From DQ towards DQG, one inequality at a time: ClSiS with S–Si–Cl at 90°, (7e, 7o)

The model geometry is Cs, with these bond lengths in Å: Si–S 1.96; Si–Cl 2.07. Angle: Cl–Si–S 125°. From there the angle S–Si–Cl is set to 90°. H is the Coulomb Hamiltonian of 7 electrons in the 7 natural orbitals of a ²A′ CASSCF/cc-pVDZ solution, with 20 inner orbitals (16 a′, 4 a″) kept full. This finite model is defined by its integrals in double precision, and its lower bounds say nothing about the continuum.

Orbitals (Cs labels; main atomic weights; outer means beyond the valence shells):
1 (a″): π(Si–S); S 3p 83%, Si 3p 15%
2 (a′): σ(Si–Cl); Cl 3p 75%, Si 3p 13%
3 (a′): on Si; Si 3s 57%, Si 3p 35%
4 (a′): S 3p
5 (a″): π*(Si–S, Si–Cl); Si 3p 75%, S 3p 11%, non-valence 11%
6 (a′): σ*(Si–Cl); Si 3p 65%, Cl 3p 11%, non-valence 13%
7 (a′): partly outer

The determinant Φ with occupations |2221000⟩ and unpaired spins up lies at −1145.9758 hartree. E is H's lowest doublet eigenvalue, in millihartree (mEh) from there, and −E will be called the correlation energy. Starting from the DQ lower bound, how much does each short violated inequality of type G buy?

Energy bounds are rounded outwards (lower ones down, upper ones up). The gaps and percentages that follow come from the printed numbers.

⟨H⟩ is linear in the one- and two-electron density matrices (the moments), so its minimum under conditions that every state obeys is a lower bound, here certified in interval arithmetic. The minimizing moments are called the optimum. With annihilators a, occupations n = a†a and their total N, ⟨B†B⟩ ≥ 0 for any linear combination B of monomials aa (D), a†a† (Q) or a†a (G). With S_z = S = 1/2, the sum rules are ⟨X(N↑ − 4)⟩ = ⟨X(N↓ − 3)⟩ = ⟨XS₊⟩ = 0 for X = 1 or a†a.

Full CI (404 ²A′ functions) gives a state Ψ with the leading weights |2221000⟩ 0.942, |2201200⟩ 0.023, |2201020⟩ 0.0093, |1212100⟩ 0.0075, |2021002⟩ 0.0024, |2021011⟩ 0.0022 and occupations 1.989, 1.984, 1.916, 1.007, 0.063, 0.031, 0.011. Ψ proves E ≤ −41.01 and is numerically exact, so a lower bound's gap to that is its own slack. DQ gives E ≥ −145.5, a gap of 255% of the correlation energy, and DQG gives E ≥ −45.29 (10%, in 1.7 s). Each step below finds a few monomials that expose a violation in the last optimum, imposes the condition on all their combinations (a small block of its matrix), and minimizes again. Progress is given as a share of the way from DQ to DQG. Moments are uncertified, and those of the DQ optimum include the occupations 1.627, 1.837, 1.546, 1.131, 0.406, 0.337, 0.116.

Step 1. The optimum violates G on orbitals 4 [S 3p] and 5 [π*(Si–S, Si–Cl)]. For B = a†₄↓a₅↓, B†B = (1−n₄↓)n₅↓ = n₅↓ − n₄↓n₅↓ has the mean 0.027 in Ψ, but −0.050 in that optimum. Then E ≥ −144.3, up by 1.2, and 1.2% of the way.

Step 2. The optimum violates G on orbitals 6 [σ*(Si–Cl)] and 7 [partly outer]. For B = a†₆↑a₇↑, B†B = (1−n₆↑)n₇↑ = n₇↑ − n₆↑n₇↑ has the mean 0.006 in Ψ, but −0.048 in that optimum. Then E ≥ −143.3, up by 1.0, and 2.2% of the way.

Step 3. The optimum violates G on orbitals 1 [π(Si–S)], 4 [S 3p] and 5 [π*(Si–S, Si–Cl)]. Take B₁ = a†₁↑a₄↓ and B₂ = a†₅↑a₄↓.
rounded mean of | Ψ | after step 2
B₁†B₁ = (1−n₁↑)n₄↓ = n₄↓ − n₁↑n₄↓ | 0.005 | 0.133
B₂†B₂ = n₄↓(1−n₅↑) = n₄↓ − n₄↓n₅↑ | 0.006 | 0.120
B₁†B₂ = −n₄↓a†₅↑a₁↑ | −0.001 | 0.181
In the last column the cross term's size exceeds the Cauchy–Schwarz limit √(0.133×0.120) = 0.126. For B = B₁ − B₂, ⟨B†B⟩ = 0.133 + 0.120 − 2×0.181 = −0.109, against 0.013 in Ψ. Then E ≥ −142.9, up by 0.4, and 2.6% of the way.

Step 4. The optimum violates G on orbitals 2 [σ(Si–Cl)], 3 [on Si] and 6 [σ*(Si–Cl)]. Take B₁ = a†₂↓a₆↓ and B₂ = a†₂↓a₃↓.
rounded mean of | Ψ | after step 3
B₁†B₁ = (1−n₂↓)n₆↓ = n₆↓ − n₂↓n₆↓ | 0.003 | 0.065
B₂†B₂ = (1−n₂↓)n₃↓ = n₃↓ − n₂↓n₃↓ | 0.008 | −0.007
B₁†B₂ = (1 − n₂↓)a†₆↓a₃↓ | 0.000 | −0.065
The last column's −0.007 for B₂ is already impossible, and the cross term makes it worse. For B = B₁ + B₂, ⟨B†B⟩ = 0.065 − 0.007 − 2×0.065 = −0.072, against 0.011 in Ψ. Then E ≥ −141.7, up by 1.2, and 3.8% of the way.

Step 5. The optimum violates G on orbitals 1 [π(Si–S)] and 5 [π*(Si–S, Si–Cl)]. Take B₁ = a†₅↑a₅↓ and B₂ = a†₁↑a₅↓.
rounded mean of | Ψ | after step 4
B₁†B₁ = (1−n₅↑)n₅↓ = n₅↓ − n₅↑n₅↓ | 0.003 | 0.054
B₂†B₂ = (1−n₁↑)n₅↓ = n₅↓ − n₁↑n₅↓ | 0.001 | 0.025
B₁†B₂ = −n₅↓a†₁↑a₅↑ | −0.001 | −0.083
In the last column the cross term's size exceeds the Cauchy–Schwarz limit √(0.054×0.025) = 0.037. For B = B₁ + B₂, ⟨B†B⟩ = 0.054 + 0.025 − 2×0.083 = −0.087, against 0.002 in Ψ. Then E ≥ −141.4, up by 0.3, and 4.1% of the way.

Step 6. The optimum violates G on orbitals 4 [S 3p] and 5 [π*(Si–S, Si–Cl)]. For B = a†₄↑a₅↓, B†B = (1−n₄↑)n₅↓ = n₅↓ − n₄↑n₅↓ has the mean 0.002 in Ψ, but −0.065 in that optimum. Then E ≥ −140.2, up by 1.2, and 5.3% of the way.

Step 7. The optimum violates G on orbitals 1 [π(Si–S)] and 3 [on Si]. For B = a†₁↑a₃↓, B†B = (1−n₁↑)n₃↓ = n₃↓ − n₁↑n₃↓ has the mean 0.001 in Ψ, but −0.036 in that optimum. Then E ≥ −139.9, up by 0.3, and 5.6% of the way.

Step 8. The optimum violates G on orbitals 1 [π(Si–S)], 4 [S 3p] and 5 [π*(Si–S, Si–Cl)]. Take B₁ = a†₄↑a₁↓ and B₂ = a†₄↑a₅↓.
rounded mean of | Ψ | after step 7
B₁†B₁ = n₁↓(1−n₄↑) = n₁↓ − n₁↓n₄↑ | 0.005 | 0.148
B₂†B₂ = (1−n₄↑)n₅↓ = n₅↓ − n₄↑n₅↓ | 0.002 | 0.000
B₁†B₂ = (1 − n₄↑)a†₁↓a₅↓ | 0.000 | 0.079
In the last column B₂ has a mean square of about zero, which by Cauchy–Schwarz leaves no room for such a cross term. For B = B₁ − 2B₂, ⟨B†B⟩ = 0.148 + 4×0.000 − 4×0.079 = −0.168, against 0.013 in Ψ. Then E ≥ −139.0, up by 0.9, and 6.5% of the way.

Step 9. The optimum violates G on orbitals 3 [on Si], 4 [S 3p] and 7 [partly outer]. Take B₁ = a†₄↑a₃↓ and B₂ = a†₄↑a₇↓.
rounded mean of | Ψ | after step 8
B₁†B₁ = n₃↓(1−n₄↑) = n₃↓ − n₃↓n₄↑ | 0.001 | 0.027
B₂†B₂ = (1−n₄↑)n₇↓ = n₇↓ − n₄↑n₇↓ | 0.000 | 0.015
B₁†B₂ = (1 − n₄↑)a†₃↓a₇↓ | 0.000 | 0.061
In the last column the cross term's size exceeds the Cauchy–Schwarz limit √(0.027×0.015) = 0.020. For B = B₁ − B₂, ⟨B†B⟩ = 0.027 + 0.015 − 2×0.061 = −0.080, against 0.001 in Ψ. Then E ≥ −138.6, up by 0.4, and 6.9% of the way.

Step 10. The optimum violates G on orbitals 2 [σ(Si–Cl)], 4 [S 3p], 5 [π*(Si–S, Si–Cl)] and 6 [σ*(Si–Cl)]. Take B₁ = n₄↓, B₂ = n₅↓ and B₃ = a†₂↑a₆↑.
rounded mean of | Ψ | after step 9
B₁†B₁ = n₄↓ | 0.012 | 0.343
B₂†B₂ = n₅↓ | 0.030 | 0.148
B₃†B₃ = (1−n₂↑)n₆↑ = n₆↑ − n₂↑n₆↑ | 0.003 | 0.030
B₁†B₂ = n₄↓n₅↓ | 0.002 | 0.148
B₁†B₃ = n₄↓a†₂↑a₆↑ | 0.000 | 0.095
B₂†B₃ = n₅↓a†₂↑a₆↑ | 0.000 | −0.064
For B = B₁ − B₂ − 2B₃, the last column gives ⟨B†B⟩ = 0.343 + 0.148 + 4×0.030 − 2×0.148 − 4×0.095 − 4×0.064 = −0.321, against 0.050 in Ψ. Then E ≥ −137.5, up by 1.1, and 8.0% of the way.

Some later steps, taken in the same way:
step | type | the block's lowest eigenvalue | E ≥ | of the way | gap over −E
15 | G | −0.036 | −134.3 | 11% | 227%
20 | G | −0.024 | −132.8 | 13% | 224%
30 | G | −0.013 | −129.4 | 16% | 216%
40 | G | −0.017 | −126.7 | 19% | 209%

At step 10, withdrawing the block of step 1, 2, 3, 4, 5, 6, 7, 8, 9 or 10 would cost 0.4, 1.3, 0.5, 1.1, 3.0, under 0.1, 0.5, 1.2, 0.3 or 1.1 mEh. After step 40, the whole matrix still has an eigenvalue of −0.71 in G.